The order of the levels of a model metal cluster of 40 electrons with a raised centre

In the continuum in three dimensions, H = −½∇² + V(r) in atomic units, with V(r) = −0.22/(1 + e^((r − 14)/1.6)) + 0.05e^(−0.03r²). The parameters are round model values. A level's label starts with its number of radial nodes plus one. In what order do the bound levels come, as 40 spin-½ particles fill them, and how short a proof does each step have?

Bounds are rounded outwards (lower ones down, upper ones up), and each staircase's heights away from the curve that it bounds, sometimes with an extra margin. Gaps between levels come from the printed numbers.

At a fixed energy ε, the reduced radial function obeys w″ = Qw, with Q = ℓ(ℓ + 1)/r² + 2(V − ε). By Sturm's theorem its zeros count the sector's levels below ε, and raising Q can only remove zeros. So a staircase above Q can prove that one level is below ε, and a staircase below Q that the next is above. The table lists consecutive levels from a validated integration, with the running number of states. It then gives the gap to the next level, between the middles of their intervals and relative to the lower one's binding energy, a separating ε, and the fewest steps found for the two staircases, with at most 60 each and round radii.

level | E between | states | gap | ε | steps
1s | −0.1768 and −0.1767 | 2 | 12% | −0.166 | 6 + 6
1p | −0.1551 and −0.1550 | 8 | 19% | −0.14 | 9 + 5
1d | −0.1262 and −0.1261 | 18 | 15% | −0.117 | 15 + 8
2s | −0.1070 and −0.1069 | 20 | 14% | −0.1 | 14 + 13
1f | −0.09227 and −0.09226 | 34 | 21% | −0.082 | 14 + 21
2p | −0.07265 and −0.07264 | 40 | 25% | −0.064 | 25 + 10
1g | −0.05478 and −0.05477 | 58 | 32% | −0.046 | 16 + 23
2d | −0.03702 and −0.03701 | 68 | 22% | – | none found
3s | −0.02875 and −0.02874 | 70 | – | – | –
In this model the 40 particles close the 2p shell, at least 0.0178 below 1g.

Two of these pairs of staircases are written out below. On a step of height ±k², let a be k times its length. Then y = w′/w becomes k(y + k tanh a)/(k + y tanh a) for +k², and k(y − k tan a)/(k + y tan a) for −k². w starts at zero, and the last step adds a zero if it's entered with y < −k. A wall is an infinitely high step, which starts w at zero or ends the count. Each row gives the radius where a step ends, its height (proved in interval arithmetic), a, the new y and the zeros so far. The proof itself uses unrounded a and y.

For 1d < −0.117, Q = 6/r² + 0.234 − 0.44/(1 + e^(0.625r − 8.75)) + 0.1e^(−0.03r²), and a staircase above Q must give at least one zero:
r | height | a | y | zeros
2.55 | wall | – | ∞ | 0
4 | 0.8 | 1.297 | 1.039 | 0
5 | 0.232 | 0.4817 | 0.6383 | 0
5.9 | 0.083 | 0.2593 | 0.4554 | 0
6.7 | 0.005 | 0.05657 | 0.3368 | 0
7.4 | −0.041 | 0.1417 | 0.2489 | 0
8.2 | −0.07 | 0.2117 | 0.1597 | 0
8.9 | −0.092 | 0.2123 | 0.08473 | 0
10.5 | −0.103 | 0.5135 | −0.08379 | 0
11.5 | −0.082 | 0.2864 | −0.1840 | 0
12.5 | −0.042 | 0.2049 | −0.2785 | 0
13.5 | 0.014 | 0.1183 | −0.3661 | 0
14.5 | 0.077 | 0.2775 | −0.4525 | 0
16 | 0.16 | 0.6000 | −0.6058 | 0
∞ | 0.244 | – | k ≈ 0.4940 | 1

For 2s > −0.117, Q = 0.234 − 0.44/(1 + e^(0.625r − 8.75)) + 0.1e^(−0.03r²), and a staircase below Q must give at most one zero:
r | height | a | y | zeros
3.7 | −0.139 | 1.379 | 0.07222 | 0
5.2 | −0.16 | 0.6000 | −0.1793 | 0
11 | −0.182 | 2.474 | 0.1178 | 1
12 | −0.145 | 0.3808 | −0.03084 | 1
13 | −0.107 | 0.3271 | −0.1465 | 1
14 | −0.052 | 0.2280 | −0.2344 | 1
15.5 | 0.014 | 0.1775 | −0.3276 | 1
∞ | 0.11 | – | k ≈ 0.3317 | 1

For 2p < −0.064, Q = 2/r² + 0.128 − 0.44/(1 + e^(0.625r − 8.75)) + 0.1e^(−0.03r²), and a staircase above Q must give at least two zeros:
r | height | a | y | zeros
0.79 | wall | – | ∞ | 0
1.45 | 2.991 | 1.141 | 2.122 | 0
2.05 | 0.734 | 0.5140 | 1.164 | 0
2.6 | 0.253 | 0.2766 | 0.8001 | 0
3.1 | 0.066 | 0.1285 | 0.5958 | 0
3.6 | −0.028 | 0.08367 | 0.4480 | 0
4 | −0.089 | 0.1193 | 0.3493 | 0
4.5 | −0.124 | 0.1761 | 0.2437 | 0
5 | −0.157 | 0.1981 | 0.1461 | 0
5.5 | −0.183 | 0.2139 | 0.04951 | 0
6 | −0.203 | 0.2253 | −0.05243 | 0
6.6 | −0.219 | 0.2808 | −0.1936 | 0
11 | −0.234 | 2.128 | 0.3545 | 1
11.5 | −0.218 | 0.2335 | 0.2062 | 1
12 | −0.198 | 0.2225 | 0.09553 | 1
12.5 | −0.174 | 0.2086 | 0.006912 | 1
13 | −0.146 | 0.1910 | −0.06676 | 1
13.5 | −0.114 | 0.1688 | −0.1286 | 1
14 | −0.081 | 0.1423 | −0.1811 | 1
14.5 | −0.048 | 0.1095 | −0.2258 | 1
15 | −0.016 | 0.06325 | −0.2636 | 1
15.5 | 0.013 | 0.05701 | −0.2961 | 1
16 | 0.038 | 0.09747 | −0.3251 | 1
17 | 0.077 | 0.2775 | −0.3660 | 1
∞ | 0.131 | – | k ≈ 0.3619 | 2

For 1g > −0.064, Q = 20/r² + 0.128 − 0.44/(1 + e^(0.625r − 8.75)) + 0.1e^(−0.03r²), and a staircase below Q must give no zeros:
r | height | a | y | zeros
5.9 | 0.3005 | 3.234 | 0.5499 | 0
7.1 | 0.1126 | 0.4027 | 0.4170 | 0
8 | 0.0252 | 0.1429 | 0.3202 | 0
8.8 | −0.0276 | 0.1329 | 0.2369 | 0
9.6 | −0.0623 | 0.1997 | 0.1564 | 0
12.5 | −0.0856 | 0.8485 | −0.1093 | 0
13.5 | −0.0593 | 0.2435 | −0.1912 | 0
14.5 | −0.016 | 0.1265 | −0.2566 | 0
16 | 0.0374 | 0.2901 | −0.3229 | 0
∞ | 0.1081 | – | k ≈ 0.3288 | 0